Boundary terms in a cluster bound for the t–J model on a chain with four-rings and four sites per cell at n = 1/4

Spin-½ electrons move on an infinite one-dimensional lattice with sites A, B, C and D in each cell, and the operators c are projected so that no site is doubly occupied. Each cell's bonds, with the far end's cell offset in brackets, are of four types:
  α: A–B, A–D
  β: B–C, C–D
  γ: A–C(1)
  δ: C–C(1)
Coordination numbers are 3 for A, 2 for B and D, and 5 for C.

  H = Σ_bonds [−t T_ij + J(S_i·S_j − (1/4) n_i n_j)],

with T_ij = Σ_σ (c†_iσ c_jσ + h.c.), n_i = n_i↑ + n_i↓ and S_i the spin at i. Here t = 1 and J = 1. There are n = 1/4 electrons per site, or 1 per cell, and e is the ground-state energy per site.

Take the cluster A0 B0 C0 D0 B1 C1, with sites numbered 1 to 6 in that order. Sites are named by position, so B1 is site B of cell 1. Which equalities between the means of equivalent operators raise its lower bound on e most, starting from equal weights?

Bounds are rounded outwards (lower ones down, upper ones up). Gaps and percentages come from the printed numbers.

Averaging a ground state over the lattice's symmetries keeps its energy and gives equivalent terms equal means. The equivalent sites are B ~ D. So if a cluster operator h has the same total coefficient, for each type of term, as one cell of H − μ Σ n_i, then 4e − μ = ⟨h⟩, which is at least the lowest level λ of h over all sectors of particle number and Sᶻ. Each bound has its own best μ, and a cluster's means refer to a mixture of the lowest states of h with the right density. The cluster has the bonds α 12 14, β 23 34 56, γ 16, δ 36. Equal weights give
  h = −(T_12 + T_14 + T_16 + T_36) − (2/3)(T_23 + T_34 + T_56) + (S_1·S_2 + S_1·S_4 + S_1·S_6 + S_3·S_6) − 0.25(n_1 n_2 + n_1 n_4 + n_1 n_6 + n_3 n_6) + (2/3)(S_2·S_3 + S_3·S_4 + S_5·S_6) − (1/6)(n_2 n_3 + n_3 n_4 + n_5 n_6) − μ[n_1 + (2/3)(n_2 + n_4 + n_5) + 0.5(n_3 + n_6)],
and e ≥ −0.7799 at μ ≈ −2.53. The largest sector has 90 states. Some of the means that should agree are (uncertified)
  T_23 0.487, T_34 0.487, T_56 0.274;
  S_2·S_3 −0.037, S_3·S_4 −0.037, S_5·S_6 −0.003;
  n_2 n_3 0.049, n_3 n_4 0.049, n_5 n_6 0.005;
  n_2 0.213, n_4 0.213, n_5 0.049;
  n_3 0.416, n_6 0.433.

Upper bounds come from trial states. Uncorrelated sites, filled at random, have energy −3/128. A Fermi sea with one fixed spin direction on each site (a net spin of 0.12 per site) gives e ≤ −0.5859. Matrix-product states of bond dimension 16, 40 and 100 give e ≤ −0.6712, −0.6736 and −0.6741. A gap is the distance from a lower bound to −0.6741, relative to the energy −3/128 + 0.6741 ≈ 0.6507 gained over the uncorrelated sites.

If operators F and G are equivalent in the lattice, a multiple of F − G may be added to h, and the best one forces ⟨F⟩ = ⟨G⟩. For the five types of operator whose means disagree most, among simple ones on up to three orbitals, imposing just the most violated relation gives
  T_34 − T_56, with mean 0.213: e ≥ −0.7724;
  n_4 − n_5, with mean 0.164: e ≥ −0.7661;
  n_3 n_4 − n_5 n_6, with mean 0.044: e ≥ −0.7731;
  S_5·S_6 − S_3·S_4, with mean 0.034: e ≥ −0.7731;
  n_6 − n_3, with mean 0.017: e ≥ −0.7798.
Each step below makes such trials and keeps the best, reoptimizing all coefficients. An arrow is a translation, and ~ another symmetry.
step | F | G | their sites | ⟨F⟩, ⟨G⟩ before | both after | lower bound | its rise as a share of the starting gap
1 | n_4 | n_5 | D0 ~ B1 | 0.213, 0.049 | 0.128 | −0.7661 | 13%
2 | n_2 | n_4 | B0 ~ D0 | 0.220, 0.128 | 0.160 | −0.7620 | 3.9%
3 | n_6 | n_3 | C1 → C0 | 0.460, 0.411 | 0.437 | −0.7613 | 0.7%
4 | n_2 n_3 | n_5 n_6 | B0 C0 → B1 C1 | 0.034, 0.030 | 0.032 | −0.7613 | 0%
5 | T_23 | T_34 | B0 C0 ~ C0 D0 | 0.452, 0.447 | 0.450 | −0.7612 | 0.1%

Every step only shifts weight between terms that h already had. Rounded to three decimals, the final certificate, at μ = −2.441, adds to h
  0.688(n_4 − n_5) + 0.275(n_2 − n_4) + 0.127(n_6 − n_3) + 0.191(n_2 n_3 − n_5 n_6) + 0.038(T_23 − T_34).
With 0, 1, 2, … electrons the lowest levels are about 0.00, −0.604, −0.604, 0.20, 1.75, 3.62, 5.73. The proved minimum gives e ≥ [−0.6039 − 2.441]/4 ≥ −0.7613. A separate certificate, not shown, has less rounded coefficients, and its own minimum over all particle numbers gives −0.7612.

Optimizing the weights of H's terms imposes 12 relations and gives −0.7612. Whole families, with S_ij = ½ c†_i σ c_j + h.c. (σ being the Pauli matrices), add next to nothing to that. The trials were of T_ij, n_i n_j, S_i·S_j, n_k T_ij, S_k·S_ij, n_k n_i n_j and n_k S_i·S_j, alone and in combination.

The gap 0.0871 of the best bound splits among the terms of H by the difference of their uncertified means:
term | coefficient per site | mean in the bound | in the best trial state | part of the gap
T_ij on α bonds | −0.5 | 0.3584 | 0.3710 | −0.006
T_ij on β bonds | −0.5 | 0.4493 | 0.4297 | 0.010
T_ij on γ bonds | −0.25 | 0.5247 | 0.4600 | 0.016
S_i·S_j on γ bonds | 0.25 | −0.0436 | −0.0362 | 0.002
T_ij on δ bonds | −0.25 | 0.6262 | 0.4085 | 0.054
S_i·S_j on δ bonds | 0.25 | −0.0912 | −0.0421 | 0.012
Six smaller terms, not listed, make up −0.001.

Result: −0.7612 ≤ e ≤ −0.6741, a gap of 13%. The lower bound comes from the separate certificate for step 5. The best mean-field energy found, −0.5859, is too high by 0.0882 to 0.1753.